Two qubits with YY coupling, and two modes with transverse and longitudinal coupling

With Pauli matrices X, Y, Z and untruncated oscillators a and b, in units of a's quantum,
H = 0.5Z₁ + Z₂ − 0.5Y₁Y₂ + a†a + 0.5b†b + 0.4(X₁ − X₂)(a + a†) + 0.4(Z₁ + Z₂)(b + b†).
Bound the ground energy E from below, by sums of squares and by constraints on the ground state's moments.

Bounds are rounded outwards (lower ones down, upper ones up). Gaps and percentages come from the printed numbers, unless stated otherwise.

H is real and commutes with Z₁Z₂(−1)^(a†a). A Ritz state with up to 16 quanta gives E ≤ −2.88502416, which is S ≈ 1.30 below the uncoupled level at −1.581. Dropping the squares A†A with A = 0.4(X₁ − X₂) + a and 0.5A†A with A = 0.8(Z₁ + Z₂) + b leaves −0.96 + 0.5Z₁ + Z₂ + 0.32X₁X₂ − 0.5Y₁Y₂ − 0.64Z₁Z₂, so E ≥ −3.3096, a gap of 0.33 S.

Any other squares A†A may be dropped too, if what remains acts on the qubits alone. Letting A combine a, a†, b, b† and qubit operators of the same symmetry gives −2.9147, closing 93% of that gap. Further terms in A, the best pair first, with the runners-up in brackets:
X₁a and X₁a†: −2.8978, 97% closed (in their place, the pair with X₁b would reach about −2.8978 and that with X₁Z₂b −2.8993).
Z₁b and Z₁b†: −2.8864, 99.7% closed (in their place, the pair with Z₁Z₂b would reach about −2.8912 and that with iZ₁Y₂a −2.8931).

Pruned and rounded, such a certificate is H = R + Σ Qᵢⱼvᵢ†vⱼ, with Q positive semidefinite and given by its lower triangle:
v = (a),
Q = [0.001].
v = (1, Z₁, Z₂, X₁X₂, iX₁Y₂, b, b†, X₁a, X₁a†),
Q = [0.227; 0.265, 0.674; −0.025, 0.276, 0.332; −0.306, −0.412, 0.055, 0.484; 0.31, 0.525, 0.031, −0.51, 0.571; −0.017, 0.353, 0.401, 0.047, 0.058, 0.489; 0.017, 0.047, −0.001, −0.047, 0.058, 0, 0.011; 0.317, 0.18, −0.03, −0.247, 0.182, −0.022, −0.042, 0.935; 0.083, 0.18, 0.03, −0.153, 0.182, 0.042, 0.022, 0, 0.064].
Expanding reproduces H's terms with oscillators, for example:
X₁a: 0.317 + 0.083 = 0.4
X₂a: −0.247 − 0.153 = −0.4
Z₁b: 0.353 + 0.047 = 0.4
Z₂b: 0.401 − 0.001 = 0.4
a†a: 0.001 + 0.935 + 0.064 = 1
b†b: 0.489 + 0.011 = 0.5
b: −0.017 + 0.017 = 0
iY₁a: 0.18 − 0.18 = 0
iY₂a: −0.182 + 0.182 = 0
X₁Z₂a: −0.03 + 0.03 = 0
What remains is R = −2.363 − 0.03(Z₁ − Z₂) + 0.55(X₁X₂ + Y₁Y₂) − 0.552Z₁Z₂, whose lowest eigenvalue gives E ≥ −2.915. This short version closes 93% of the first gap.

Allowing every A that is linear in the oscillators is the same as minimizing ⟨H⟩ over moments of degree 2 with all ⟨A†A⟩ ≥ 0, and gives −2.8850294. An eigenstate also has ⟨[H, O]⟩ = 0, which that optimum violates. Of the most violated cases, these four gain most, with shares from unrounded bounds:
[H, Y₁Y₂b] = −0.4i(X₁Y₂ + Y₁X₂) − iX₁Y₂b − 2iY₁X₂b − 0.5Y₁Y₂b − 0.8i(Y₁Z₂ab + Y₁Z₂a†b − Z₁Y₂ab − Z₁Y₂a†b + X₁Y₂b² + X₁Y₂b†b + Y₁X₂b² + Y₁X₂b†b) has the mean −8.4e-4. Imposed alone, it closes 1.4% of what is left.
[H, X₁X₂b] = 0.4i(X₁Y₂ + Y₁X₂) − 0.5X₁X₂b + 2iX₁Y₂b + iY₁X₂b + 0.8i(X₁Y₂b² + X₁Y₂b†b + Y₁X₂b² + Y₁X₂b†b) has the mean 7.2e-4. Imposed alone, it closes 1.1% of what is left.
[H, Z₁X₂a] = 0.4Z₁ − 0.4iY₁X₂ − Z₁X₂a + 2iZ₁Y₂a − 0.8i(Y₁X₂a² + Y₁X₂a†a − Z₁Y₂ab − Z₁Y₂b†a) has the mean −2.5e-4. Imposed alone, it closes under 1% of what is left.
[H, iZ₁Y₂a] = 0.4(Y₁Y₂ + Z₁Z₂) + X₁a + 2Z₁X₂a − iZ₁Y₂a + 0.8(Y₁Y₂a² + Y₁Y₂a†a + Z₁Z₂a² + Z₁Z₂a†a + Z₁X₂ab + Z₁X₂b†a) has the mean 2.4e-4. Imposed alone, it closes under 1% of what is left.
A ground state has ⟨O†[H, O]⟩ ≥ 0 as well, since O cannot lower its energy. The cases that limit the fourth moments are
O = a²: ⟨0.8(X₁a†²a − X₂a†²a) + 2a†²a²⟩ ≤ 0.
O = ab: ⟨0.4(Z₁a†b†a + Z₂a†b†a + X₁a†b†b − X₂a†b†b) + 1.5a†b†ab⟩ ≤ 0.
O = b²: ⟨0.8(Z₁b†²b + Z₂b†²b) + b†²b²⟩ ≤ 0.

In the table O runs over the products whose commutator fits the degree, and ⟨Oᵢ†[H, Oⱼ]⟩ is a positive matrix.
constraints | moments | lower bound | gap/S | time
degree 2: squares | 65 | −2.8850294 | 4.0e-6 | 10 ms
and [H, O] | 65 | −2.8850265 | 1.8e-6 | 10 ms
and O†[H, O] | 65 | −2.8850265 | 1.8e-6 | 30 ms
degree 4: squares alone | 291 | −2.8850294 | 4.0e-6 | 0.1 s
and O†[H, O] for O = a², ab, b² | 291 | −2.88502499 | 6.4e-7 | 0.2 s
and [H, O] | 291 | −2.88502446 | 2.3e-7 | 0.2 s
and O†[H, O] | 291 | −2.88502418 | 1.5e-8 | 0.4 s
Squares of degree 4 alone gain nothing, as their quartic terms cannot cancel. The solver's residuals are bounded with the ground state's ‖aᵏψ‖ ≤ 0.8ᵏ and ‖bᵏψ‖ ≤ 1.6ᵏ, which follow from taking those powers for O. Maximizing ⟨H⟩ under the last row's constraints gives E ≤ −2.8850241 with no trial state.

With ⟨H⟩ held below the Ritz bound, the sixth row encloses these moments of the equal mixture of ground states:
moment | first row's optimum (uncertified) | proved
⟨Z₁⟩ | −0.970 | [−0.9697, −0.9696]
⟨Z₂⟩ | −0.977 | [−0.9768, −0.9767]
⟨Y₁Y₂⟩ | 0.130 | [0.1299, 0.1300]
⟨X₁a⟩ | −0.110 | [−0.1096, −0.1095]
⟨X₂a⟩ | 0.090 | [0.0904, 0.0905]
⟨Z₁b⟩ | −1.516 | [−1.5161, −1.5160]
⟨Z₂b⟩ | −1.525 | [−1.5254, −1.5253]
⟨a²⟩ | 0.080 | [0.0799, 0.0800]
⟨a†a⟩ | 0.022 | [0.0218, 0.0219]